Weighted cluster bounds for the Hubbard model on the square lattice of plaquettes at n = 1

Spin-½ electrons move on an infinite two-dimensional lattice with sites A, B, C and D in each cell. Each cell's bonds, with the far end's cell offset in brackets, are of two types:
  α (in plaquettes): A–B, A–C, B–D, C–D, with t = 1
  β (between plaquettes): B–A(1,0), D–C(1,0), C–A(0,1), D–B(0,1), with t = 0.3
Each site has four bonds.

  H = −Σ_bonds t T_ij + Σ_sites (U/2) q_i²,

with T_ij = Σ_σ (c†_iσ c_jσ + h.c.) and q_i = n_i − 1. Here U = 8. There is n = 1 electron per site, and e is the ground-state energy per site. How well do clusters of 2 to 8 sites, and stars, bound e from below?

Bounds are rounded outwards (lower ones down, upper ones up), and levels are rounded down unless marked “about”. Unless stated otherwise, gaps and percentages come from the printed numbers.

Single bonds. Sharing each site's terms equally among its bonds writes H as a sum of two-site operators h.
  α, 4 per cell: h = −T_12 + (q_1² + q_2²). Its covalent and even ionic singlets form [[0, −2], [−2, 2]]. With N = 0 to 4 electrons the lowest levels are 2, 0, 1 − √5 ≥ −1.2361, 0 and 2.
  β, 4 per cell: h = −0.3 T_12 + (q_1² + q_2²). Its covalent and even ionic singlets form [[0, −0.6], [−0.6, 2]]. The levels are 2, 0.7, 1 − 0.2√34 ≥ −0.1662, 0.7 and 2.
The minima add, so e ≥ [4 × (−1.2361) + 4 × (−0.1662)]/4 = −1.4023.

Stars. Give each site its own terms and half of each of its bonds. Its neighbours then enter through a single orbital 2, with hopping ½√(Σt²).
  Σt² = 2 × 1² + 2 × 0.3², so h = −√0.545 T_12 + 4 q_1², with lowest levels 4, 2 − 0.15√202 ≥ −0.1320, 2 − 0.1√618 ≥ −0.4860, 2 − 0.15√202 ≥ −0.1320 and 4 for N = 0 to 4.
So e ≥ 4 × (−0.4860)/4 = −0.4860.

Upper bounds come from trial states. Uncorrelated sites, filled at random so as to minimize just the on-site terms, have energy 0. A Hartree–Fock state (local spins up to 0.47, hardly any net spin) gives e ≤ −0.2628. Separate strips holding 3/4 of the bonds, in matrix-product states of bond dimension 50, give e ≤ −0.3355. A gap is the distance from a lower bound to −0.3355, relative to the energy 0.3355 gained over the uncorrelated sites.

Anderson's clusters. Averaging a ground state over the lattice's symmetries keeps its energy and gives equivalent terms equal means. All sites are equivalent. So if a cluster operator h has the same total coefficient, for each type of term, as one cell of H, then 4e = ⟨h⟩, which is at least the lowest level λ of h over all sectors of particle number and Sᶻ. Particle–hole symmetry makes a chemical potential unnecessary. A cluster's means refer to the lowest state of h, or to a mixture if there are several. The table gives the lower bound on e when each total is shared equally, and when the shares are optimized. Sites are named by position, so B10 is site B of cell (1,0).
row | sites | shape | bonds | largest sector | equal weights | optimized | gap | seconds
(a) | B00 D00 A10 | path | 1α 1β | 9 | −1.1037 | −0.8728 | 160% | <0.1
(b) | B00 D00 A10 C10 | 4-ring | 2α 2β | 36 | −0.8370 | −0.8370 | 149% | <0.1
(c) | A00 B00 D00 A10 | star | 2α 1β | 36 | −0.6796 | −0.4850 | 45% | <0.1
(d) | A00 B00 C00 D00 A01 | 4-ring, one dangling site | 4α 1β | 100 | −0.5158 | −0.4222 | 26% | 0.1
(e) | B00 C00 D00 B01 C10 | star | 2α 2β | 100 | −0.7483 | −0.4490 | 34% | <0.1
(f) | A00 B00 C00 D00 A01 B01 | two 4-rings | 5α 2β | 400 | −0.4540 | −0.3872 | 15% | 0.3
(g) | A00 B00 C00 D00 B01 C10 | 4-ring, two dangling sites | 4α 2β | 400 | −0.4936 | −0.3720 | 11% | 0.2
(h) | A00 B00 C00 D00 A01 B01 C01 | two 4-rings, one dangling site | 6α 2β | 1225 | −0.4396 | −0.3807 | 13% | 1
(i) | A00 B00 C00 D00 A01 B01 C10 | two 4-rings, one dangling site | 5α 3β | 1225 | −0.4918 | −0.3633 | 8.3% | 1
(j) | A00 B00 C00 D00 A01 B01 C01 D01 | three 4-rings | 8α 2β | 4900 | −0.4101 | −0.3672 | 9.4% | 3
(k) | B01 D01 C10 A11 B11 C11 D11 A12 | two 4-rings, two dangling sites | 5α 4β | 4900 | −0.5339 | −0.3558 | 6.1% | 8
With equal weights (e), (i) and (k) each lose to some smaller cluster. Optimized, (f) with 6 sites beats every equal-weight row. At equal size, optimized (c) beats (b), (g) beats (f) and (k) beats (j) despite having fewer bonds.

Number the sites as listed, from 1. Row (a) has bonds α 12, β 13. Its optimized weights round to
  h = −4 T_12 − 1.2 T_13 + 11.38 q_1² + 4.63 q_2² − 0.01 q_3².
With 0, 1, 2, … electrons the lowest levels are about 16.00, 2.67, −3.489, −3.491, −3.489, 2.67, 16.00. The proved minimum gives e ≥ −3.4915/4 ≥ −0.8729. A separate certificate, not shown, has less rounded coefficients, and its own minimum over all particle numbers gives −0.8728.

Row (f) has bonds α 12 13 24 34 56, β 35 46. Its optimized weights round to
  h = −0.44 T_12 − 1.92(T_13 + T_24)/2 − 1.62 T_34 − 0.02 T_56 − 1.2(T_35 + T_46)/2 + 2.87(q_1² + q_2²)/2 + 13.22(q_3² + q_4²)/2 − 0.09(q_5² + q_6²)/2.
The levels are about 16.00, 7.59, 1.54, −0.17, −1.539, −1.525, −1.554, −1.525, −1.539, −0.17, 1.54, 7.59, 16.00. The proved minimum gives e ≥ −1.5542/4 ≥ −0.3886. A separate certificate with less rounded coefficients gives −0.3872.

Row (g) has bonds α 12 13 24 34, β 45 46. Its optimized weights round to
  h = −1.09(T_12 + T_13)/2 − 2.91(T_24 + T_34)/2 − 1.2(T_45 + T_46)/2 + 1.21 q_1² + 4.66(q_2² + q_3²)/2 + 10.13 q_4².
The levels are about 16.00, 5.29, 1.80, −0.18, −1.442, −1.488, −1.488, −1.488, −1.442, −0.18, 1.80, 5.29, 16.00. The proved minimum gives e ≥ −1.4878/4 ≥ −0.3720.

Row (i) has bonds α 12 13 24 34 56, β 35 46 47. In its certificate, h is the sum over rows of the coefficient times the average of the operators.
operators | equal share | mean at equal shares (uncertified) | optimized coefficient, rounded
T_ij on α bonds, total −4:
  T_12 | 1/5 | 0.70 | −0.49
  T_13 | 1/5 | 0.74 | −0.76
  T_24 | 1/5 | 0.72 | −1.21
  T_34 | 1/5 | 0.64 | −1.52
  T_56 | 1/5 | 1.11 | −0.02
T_ij on β bonds, total −1.2:
  T_35 | 1/3 | 0.19 | −0.29
  T_46 | 1/3 | 0.19 | −0.47
  T_47 | 1/3 | 0.28 | −0.44
q_i², total 16:
  q_1² | 1/7 | 0.10 | 1.26
  q_2² | 1/7 | 0.10 | 1.86
  q_3² | 1/7 | 0.10 | 4.42
  q_4² | 1/7 | 0.11 | 8.37
  q_5² | 1/7 | 0.10 | 0.06
  q_6² | 1/7 | 0.10 | 0.04
  q_7² | 1/7 | 0.01 | −0.01
The levels are about 16.00, 6.88, 1.98, 0.01, −1.32, −1.39, −1.454, −1.453, −1.454, −1.39, −1.32, 0.01, 1.98, 6.88, 16.00. The proved minimum gives e ≥ −1.4537/4 ≥ −0.3635. A separate certificate with less rounded coefficients gives −0.3633. Equal weights let ⟨T_56⟩ exceed ⟨T_34⟩ by 0.47, and the optimum brings both to about 0.59.

Reweighting (i) gains 0.1285, or 82% of its gap at equal weights. By the unrounded bounds of separate runs, reweighting only q_i² gives 36% of that gain and only T_ij gives 13%.

The gap 0.0278 of (i) splits among the terms of H by the difference of their uncertified means:
term | coefficient per site | mean in the bound | in the best trial state | part of the gap
T_ij on α bonds | −1 | 0.5940 | 0.5891 | 0.005
T_ij on β bonds | −0.3 | 0.2589 | 0.0384 | 0.066
q_i² | 4 | 0.0771 | 0.0663 | −0.043

Result: −0.3558 ≤ e ≤ −0.3355, a gap of 6.1%. The lower bound comes from row (k), by a separate certificate that is not shown. The best mean-field energy found, −0.2628, is too high by 0.0727 to 0.0930.